Density-matrix bounds for mercaptosilylene (HSiSH) as the Si–S bond stretches, (8e, 7o)

The model geometry is planar Cs, with these bond lengths in Å: Si–S 2.13; Si–H1 1.53; S–H2 1.35. Angles: H1–Si–S 89°, H2–S–Si 98°. Dihedral: H1–Si–S–H2 180°. From there Si–S is set to r = 1.8, 2.13, 2.6, 3.1, 3.6, 4.3 and 5.3 Å, the pieces moving rigidly. At each point H is the Coulomb Hamiltonian of 8 electrons in the 7 natural orbitals of a ¹A′ CASSCF/cc-pVDZ solution, with 12 inner orbitals (10 a′, 2 a″) kept full. This finite model is defined by its integrals in double precision, and its lower bounds say nothing about the continuum.

Orbitals at 2.13 Å (Cs labels; main atomic weights):
1 (a″): S 3pπ
2 (a′): σ(Si–S); S 3p 66%, Si 3p 18%
3 (a′): σ(S–H2); S 3p 54%, H2 1s 41%
4 (a′): on Si; Si 3s 57%, Si 3p 38%
5 (a″): Si 3pπ
6 (a′): σ*(S–H2); S 3p 40%, H2 1s 40%
7 (a′): σ*(Si–S, S–H2); Si 3p 40%, S 3p 21%, S 3s 12%, non-valence 10%

E(r) is H's lowest singlet eigenvalue, in millihartree (mEh) from −687.610 hartree. The correlation energy will mean its depth below the restricted Hartree–Fock solution of H that is reached from Φ, the closed-shell determinant of these orbitals with most weight in that state. How do the lower bounds hold up along this path, and do MP2 or coupled cluster fall below them?

Energy bounds are rounded outwards (lower ones down, upper ones up), and MP2, CCSD and CCSD(T) energies towards E. The bounds' gaps, and the percentages that follow, come from the printed numbers, and are rounded up where marked ≤.

⟨H⟩ is linear in the one- and two-electron density matrices (the moments), so its minimum under conditions that every state obeys is a lower bound, here certified in interval arithmetic. The minimizing moments are called the optimum. With annihilators a, occupations n = a†a and their total N, ⟨B†B⟩ ≥ 0 for any linear combination B of monomials aa (D), a†a† (Q) or a†a (G). For aaa (T1) or a†aa (T2), the three-electron terms cancel in ⟨B†B + BB†⟩ ≥ 0. The moments are spin-invariant, and obey the sum rules ⟨X(N − 8)⟩ = ⟨XS_z⟩ = 0 for X = 1 or a†a.

Full CI gives the trial state Ψ (¹A′), which is numerically exact, so the gaps below are the lower bounds' own slack.
r | natural occupations | weight of Φ | correlation energy | E ≤
1.8 Å | 1.99 1.99 1.98 1.93 0.06 0.03 0.02 | 0.95 | 46.6 | 13.019
2.13 Å | 1.99 1.98 1.98 1.93 0.07 0.03 0.02 | 0.94 | 50.8 | −51.364
2.6 Å | 1.98 1.98 1.96 1.92 0.08 0.05 0.02 | 0.92 | 58.2 | −26.046
3.1 Å | 1.98 1.98 1.94 1.86 0.14 0.08 0.03 | 0.88 | 68.9 | 18.180
3.6 Å | 2.00 1.97 1.93 1.66 0.34 0.07 0.03 | 0.79 | 88.7 | 47.124
4.3 Å | 2.00 1.97 1.94 1.32 0.68 0.06 0.03 | 0.63 | 125 | 61.851
5.3 Å | 2.00 1.97 1.94 1.08 0.92 0.06 0.03 | 0.52 | 161 | 65.299

Lower bounds, with each gap as a share of the correlation energy:
r | DQ | DQG | DQG+T1 | DQG+T1+T2
1.8 Å | −72.8 (184%) | 8.60 (9.5%) | 12.070 (2.0%) | 12.920 (0.21%)
2.13 Å | −211.3 (315%) | −56.19 (9.5%) | −52.368 (2.0%) | −51.447 (0.16%)
2.6 Å | −386 (618%) | −32.15 (10%) | −27.243 (2.1%) | −26.163 (0.20%)
3.1 Å | −529 (794%) | 11.61 (9.5%) | 17.074 (1.6%) | 18.075 (0.15%)
3.6 Å | −632 (766%) | 42.14 (5.6%) | 46.401 (0.82%) | 47.071 (0.060%)
4.3 Å | −749 (649%) | 58.38 (2.8%) | 61.415 (0.35%) | 61.833 (0.014%)
5.3 Å | −874 (583%) | 62.35 (1.8%) | 65.058 (0.15%) | 65.297 (≤ 0.0013%)
mean seconds | 0.04 | 0.09 | 0.2 | 1.3

Next is the DQG optimum, uncertified. An eigenvalue is the least value of a condition's mean square over B with coefficients of norm 1 (– if above −10⁻⁵). At 5.3 Å another singlet is so close that the optimum may resemble a mixture of states.
r | DQG gap | largest difference from Ψ's occupations | T1 eigenvalue | T2 eigenvalue | gap closed by T1
1.8 Å | 4.419 | 0.0062 | −0.0049 | −0.0086 | 79%
2.13 Å | 4.826 | 0.0073 | −0.0060 | −0.0083 | 79%
2.6 Å | 6.104 | 0.013 | −0.010 | −0.014 | 80%
3.1 Å | 6.57 | 0.018 | −0.014 | −0.020 | 83%
3.6 Å | 4.984 | 0.013 | −0.014 | −0.021 | 85%
4.3 Å | 3.471 | 0.031 | −0.021 | −0.025 | 87%
5.3 Å | 2.949 | 0.016 | −0.019 | −0.027 | 92%

At 2.13 Å, Ψ has the leading weights |2222000⟩ 0.942, |2220200⟩ 0.029, |2202020⟩ 0.0069 (digits are occupations of that point's natural orbitals, in order). The DQG optimum violates T2, for example on orbitals 3 [σ(S–H2)], 6 [σ*(S–H2)] and 7 [σ*(Si–S, S–H2)]. Take B₁ = a†₇↓a₇↑a₃↓ and B₂ = a†₇↓a₆↑a₃↓ (braces are anticommutators).
rounded mean of | Ψ | DQG
{B₁†, B₁} = n₃↓n₇↑(1−n₇↓) + (1−n₃↓)(1−n₇↑)n₇↓ = n₇↓ + n₃↓n₇↑ − n₃↓n₇↓ − n₇↑n₇↓ | 0.0055 | 0.0027
{B₂†, B₂} = n₃↓n₆↑(1−n₇↓) + (1−n₃↓)(1−n₆↑)n₇↓ | 0.0031 | 0.0009
{B₁†, B₂} = [n₃↓(1−n₇↓) − (1−n₃↓)n₇↓]a†₇↑a₆↑ = (n₃↓ − n₇↓)a†₇↑a₆↑ | −0.0034 | −0.0035
In the last column the cross term's size exceeds the Cauchy–Schwarz limit √(0.0027×0.0009) = 0.0016. For B = B₁ + B₂, ⟨B†B + BB†⟩ = 0.0027 + 0.0009 − 2×0.0035 = −0.0034, against 0.0018 in Ψ. Alone, this 2×2 block gives E ≥ −56.00, closing 3.9% of the gap.

That optimum also violates T1, for example on orbitals 4 [on Si], 5 [Si 3pπ] and 7 [σ*(Si–S, S–H2)]. Take B₁ = a₇↓a₇↑a₄↑ and B₂ = a₅↓a₅↑a₄↑.
rounded mean of | Ψ | DQG
{B₁†, B₁} = n₄↑n₇↑n₇↓ + (1−n₄↑)(1−n₇↑)(1−n₇↓) = 1 − n₄↑ − n₇↑ − n₇↓ + n₄↑n₇↑ + n₄↑n₇↓ + n₇↑n₇↓ | 0.0340 | 0.0360
{B₂†, B₂} = n₄↑n₅↑n₅↓ + (1−n₄↑)(1−n₅↑)(1−n₅↓) | 0.0042 | 0.0008
{B₁†, B₂} = [n₄↑ + (1−n₄↑)]a†₇↑a†₇↓a₅↓a₅↑ = a†₇↑a†₇↓a₅↓a₅↑ | 0.0055 | 0.0089
In the last column the cross term's size exceeds the Cauchy–Schwarz limit √(0.0360×0.0008) = 0.0054. For B = B₁ − 3B₂, ⟨B†B + BB†⟩ = 0.0360 + 9×0.0008 − 6×0.0089 = −0.0102, against 0.0388 in Ψ. Alone, this 2×2 block gives E ≥ −56.17, closing 0.4% of the gap.

At 3.1 Å, where the DQG gap is largest in mEh, Ψ has the leading weights |2222000⟩ 0.882, |2220200⟩ 0.051, |2202020⟩ 0.021. The DQG optimum violates T2, for example on orbitals 2 [σ(S–H2)], 5 [σ*(Si–S)] and 7 [σ*(S–H2)]. For B = a†₅↓a₇↑a₂↓, {B†, B} = n₂↓(1−n₅↓)n₇↑ + (1−n₂↓)n₅↓(1−n₇↑) = n₅↓ − n₂↓n₅↓ + n₂↓n₇↑ − n₅↓n₇↑ has the rounded mean 0.000 in Ψ, but −0.007 in that optimum. Alone, this inequality gives E ≥ 12.39, closing 12% of the gap.

That optimum also violates T1, for example on orbitals 2 [σ(S–H2)], 4 [σ(Si–S)] and 7 [σ*(S–H2)]. For B = a₇↑a₄↓a₂↑, {B†, B} = n₂↑n₄↓n₇↑ + (1−n₂↑)(1−n₄↓)(1−n₇↑) = 1 − n₂↑ − n₄↓ − n₇↑ + n₂↑n₄↓ + n₂↑n₇↑ + n₄↓n₇↑ has the mean 0.001 in Ψ, but −0.007 in that optimum. Alone, this inequality gives E ≥ 12.33, closing 11% of the gap.

At 5.3 Å, Ψ has the leading weights |2222000⟩ 0.518, |2220200⟩ 0.437, |2202020⟩ 0.017. The DQG optimum violates T1, for example on orbitals 3 [on Si], 4 [σ(Si–S)], 5 [σ*(Si–S)] and 6 [Si 3pπ]. Take B₁ = a₆↑a₄↑a₃↓ and B₂ = a₆↑a₅↓a₃↑.
rounded mean of | Ψ | DQG
{B₁†, B₁} = n₃↓n₄↑n₆↑ + (1−n₃↓)(1−n₄↑)(1−n₆↑) = 1 − n₃↓ − n₄↑ − n₆↑ + n₃↓n₄↑ + n₃↓n₆↑ + n₄↑n₆↑ | 0.000 | 0.004
{B₂†, B₂} = n₃↑n₅↓n₆↑ + (1−n₃↑)(1−n₅↓)(1−n₆↑) | 0.000 | −0.003
{B₁†, B₂} = [n₆↑ + (1−n₆↑)]a†₃↓a†₄↑a₅↓a₃↑ = a†₃↓a†₄↑a₅↓a₃↑ | 0.000 | 0.012
The last column's −0.003 for B₂ is already impossible, and the cross term makes it worse. For B = B₁ − B₂, ⟨B†B + BB†⟩ = 0.004 − 0.003 − 2×0.012 = −0.023, against 0.000 in Ψ. Alone, this 2×2 block, the better of two tried, gives E ≥ 63.566, closing 41% of the gap.

MP2, CCSD (iterated from the CISD amplitudes) and CCSD(T) are floating-point values for the same H, on the restricted Hartree–Fock solution that Φ relaxes to. A value below a lower bound is marked with the first rung that shows it. Unmarked values lie above E.
r | HOMO–LUMO gap (hartree) | MP2 | CCSD | CCSD(T)
1.8 Å | 0.52 | 30.1 | 13.43 | 13.111
2.13 Å | 0.48 | −33.5 | −50.63 | −51.173
2.6 Å | 0.42 | −4.3 | −24.53 | −25.52
3.1 Å | 0.37 | 46.6 | 20.17 | 19.11
3.6 Å | 0.26 | 87.4 | 47.77 | 47.311
4.3 Å | 0.18 | 119.2 | 61.906 | 61.40 < DQG+T1
5.3 Å | 0.12 | 123.0 | 65.237 < DQG+T1+T2 | 64.07 < DQG+T1
CCSD(T) is below this H's exact energy at 4.3 Å and 5.3 Å, at 5.3 Å by at least 65.297 − 64.07 = 1.227 mEh (0.76% of the correlation energy). CCSD is below this H's exact energy at 5.3 Å, by at least 65.297 − 65.237 = 0.06 mEh (0.037% of the correlation energy).

One point's lower bound and another's upper bound enclose E(5.3 Å) − E(2.13 Å), which the trial energies put at 116.663.
conditions | at least | at most | width over that
DQG | 62.35 − (−51.364) = 113.714 | 65.299 − (−56.19) = 121.489 | 6.7%
DQG+T1 | 65.058 − (−51.364) = 116.422 | 65.299 − (−52.368) = 117.667 | 1.1%
DQG+T1+T2 | 65.297 − (−51.364) = 116.661 | 65.299 − (−51.447) = 116.746 | 0.073%
DQG proves that 2.13 Å is the lowest of these points in this orbital space, whereas DQ cannot rule out 1.8 Å, 2.6 Å, 3.1 Å, 3.6 Å, 4.3 Å or 5.3 Å.